Casimir inequalities for a spin-(½, 1) Heisenberg strip with two sites, one square and four pentagons per cell

Each cell n ∈ ℤ has spins aₙ and bₙ of lengths ½ and 1 (ħ = 1), and

H = Σₙ [aₙ·aₙ₊₁ + aₙ·bₙ₊₁ + bₙ·aₙ₊₂ + 2 bₙ·bₙ₊₂].

Bound the ground-state energy per cell, e, in exact rationals by adding angular momenta.

Bounds are rounded outwards (lower ones down, upper ones up), but a fraction's decimal after ≈ is rounded to the nearest. The gap and percentages come from the printed bounds, and the one after “at most” is rounded up.

Averaged over n, let x = ⟨aₙ·aₙ₊₁⟩, y = ⟨aₙ·bₙ₊₁ + bₙ·aₙ₊₂⟩/2 and z = ⟨bₙ·bₙ₊₂⟩, so that e = x + 2y + 2z. A block here is two groups of spins, with one coupling inside each and one between them. The pairs in a group of total length A add up to [A(A + 1) − Σs(s + 1)]/2, and groups of lengths A ≥ B have a scalar product in [−B(A + 1), AB]. A block's lowest level, averaged over its images under the lattice's symmetries, is a linear inequality on the means, and a linear program combines these.

Single bonds give x ≥ −3/4, y ≥ −1 and z ≥ −2, so e ≥ −3/4 − 2 − 4 = −27/4 = −6.75.

Blocks of three spins:
- a₁·(a₂ + b₂) ≥ −½×(3/2 + 1), so x + y ≥ −5/4 (the last optimum had −7/4).
- a₃·(b₁ + b₄) ≥ −½×(2 + 1), so y ≥ −3/4 (was −1).
- b₃·(b₁ + b₅) ≥ −1×(2 + 1), so z ≥ −3/2 (was −2).
Then e = (x + y) + y + 2z ≥ −5/4 − 3/4 − 3 = −5. An optimal point is x = −1/2, y = −3/4, z = −3/2.

Blocks of four spins:
- a₂·(a₁ + a₃ + b₃) ≥ −½×(2 + 1), so 2x + y ≥ −3/2 (was −7/4).
- a₃·(b₁ + a₂ + b₄) ≥ −½×(5/2 + 1), so x + 2y ≥ −7/4 (was −2).
- b₃·(b₁ + a₂ + b₅) ≥ −1×(5/2 + 1), so y + 2z ≥ −7/2 (was −15/4).
Then e = (1/3)(2x + y) + (1/3)(x + 2y) + (y + 2z) ≥ −1/2 − 7/12 − 7/2 = −55/12 ≈ −4.5833. An optimal point is x = −5/12, y = −2/3, z = −17/12.

Blocks of five spins:
- b₃·(b₁ + a₂ + a₅ + b₅) ≥ −1×(3 + 1), so y + z ≥ −2 (was −25/12).
Then e = (1/2)(2x + y) + (y + z) + (1/2)(y + 2z) ≥ −3/4 − 2 − 7/4 = −9/2 = −4.5. An optimal point is x = −1/2, y = −1/2, z = −3/2. Such blocks of six gain nothing in x, y and z alone.

Bring in the uncoupled p = ⟨aₙ·bₙ + bₙ·aₙ₊₁⟩/2, q = ⟨aₙ·aₙ₊₃⟩, r = ⟨aₙ·bₙ₊₃ + bₙ·aₙ₊₄⟩/2 and t = ⟨bₙ·bₙ₊₄⟩, which must cancel in the end:
- a₂·(a₁ + a₃) ≥ −½×(1 + 1), so x ≥ −1/2.
- With a₁ + a₂ of length 0 or 1, −b₁·(a₁ + a₂) + a₁·a₂ is at least 0 − 3/4 = −3/4 or −1 + 1/4 = −3/4, so x − 2p ≥ −3/4.
- With b₁ + a₂ + a₅ + b₅ of length 0, 1, 2 or 3, 3 b₃·(b₁ + a₂ + a₅ + b₅) + b₁·a₂ + b₁·a₅ + b₁·b₅ + a₂·a₅ + a₂·b₅ + a₅·b₅ is at least 0 − 11/4 = −11/4, −6 − 7/4 = −31/4, −9 + 1/4 = −35/4 or −12 + 13/4 = −35/4, so 6y + 6z + 2p + q + 2r + t ≥ −35/4.
- With b₁ + a₂ and a₅ + b₅ of lengths (½, ½), (½, 3/2), (3/2, ½) or (3/2, 3/2), −3 (b₁ + a₂)·(a₅ + b₅) + b₁·a₂ + 3 a₅·b₅ is at least −3/4 − 1 − 3 = −19/4, −9/4 − 1 + 3/2 = −7/4, −9/4 + 1/2 − 3 = −19/4 or −27/4 + 1/2 + 3/2 = −19/4, so 4p − 3q − 6r − 3t ≥ −19/4.
Then e = (4/9)x + (5/9)(x − 2p) + (1/3)(6y + 6z + 2p + q + 2r + t) + (1/9)(4p − 3q − 6r − 3t) ≥ −2/9 − 5/12 − 35/12 − 19/36 = −49/12 ≈ −4.0833. An optimal point is x = −1/2, y = −35/72, z = −47/36, p = 1/8, q = 1/4, r = 1/4, t = 1.

All two-group blocks of up to six among nine consecutive spins (ordered a₁, b₁, a₂, …), with 12 unknowns, give e ≥ −3.9844 from 7 inequalities, a separate certificate that is not printed. The uncoupled p, q, r and t were picked with hindsight, by trying subsets of the means in this program's certificate.

From above, take products of blocks in which two groups at full length are coupled to their least total spin. The projection theorem gives the moments, and a bond between blocks has their product. Periods of 1, 2, 3 and 4 cells were searched.
- Single spins, repeated every four cells: point a₁, b₃, a₄, b₄ up and b₁, a₂, b₂, a₃ down. Then x = (−2×1/4 + 2×1/4)/4 = 0, y = (−6×1/2 + 2×1/2)/8 = −1/4 and z = −1, so e ≤ −5/2 = −2.5.
- Pairs: nothing lower was found.
- Up to four spins, repeated every four cells: couple a₁ + a₄ + b₄ (spin 2) with b₂ to total spin 1, pointing up, so that, for example, ⟨a₁·b₂⟩ = −3/4, ⟨b₂·b₄⟩ = −3/2, ⟨aᶻ₁⟩ = 3/8, ⟨bᶻ₄⟩ = 3/4 and ⟨bᶻ₂⟩ = −1/2; couple b₁ + a₂ (spin 3/2) with a₃ + b₃ (spin 3/2) to a singlet, so that, for example, ⟨b₁·b₃⟩ = −5/3, ⟨a₂·a₃⟩ = −5/12 and ⟨b₁·a₃⟩ = −5/6. Then x = (2×0 − 5/12 + 9/64)/4 = −53/768, y = (−2×3/4 − 2×5/6 + 4×0)/8 = −19/48 and z = (−5/3 − 3/2 + 0 − 3/8)/4 = −85/96, so e ≤ −2021/768 ≈ −2.6315.

Numerically, weighted clusters of 10 spins certify e ≥ −4.064 (1 s for the best cluster tried), and a matrix-product state of bond dimension 32 certifies e ≤ −3.511 (2 s). The gap between the rational bounds −3.9844 (from all two-group blocks) and −2021/768 is 1.353, about 39% of |e| ≈ 3.511. By the numerical bounds, the rational lower bound's own error is at most 35% of that gap.

The matrix-product state has x = −0.065, y = −0.466, z = −1.257, p = 0.306, q = 0.068, r = 0.337 and t = 0.712 (uncertified). Its excess over −49/12, which includes its own error, is the sum of each inequality's slack times its multiplier:

inequality | slack | multiplier | product
x ≥ −1/2 | 0.435 | 4/9 | 0.193
x − 2p ≥ −3/4 | 0.073 | 5/9 | 0.041
6y + 6z + 2p + q + 2r + t ≥ −35/4 | 0.478 | 1/3 | 0.159
4p − 3q − 6r − 3t ≥ −19/4 | 1.612 | 1/9 | 0.179

These products, from the rounded means, add up to 0.572.

With coupling J on the z bonds, e = x + 2y + Jz. Keep to coupled pairs. Other blocks then matter too:
- a₃·(b₁ + a₂ + a₄ + b₄) ≥ −½×(3 + 1), so x + y ≥ −1.

J | optimal x, y, z | e ≥
0 to 1 | −1/4, −3/4, −5/4 | −7/4 − (5/4)J
1 to 4 | −1/2, −1/2, −3/2 | −3/2 − (3/2)J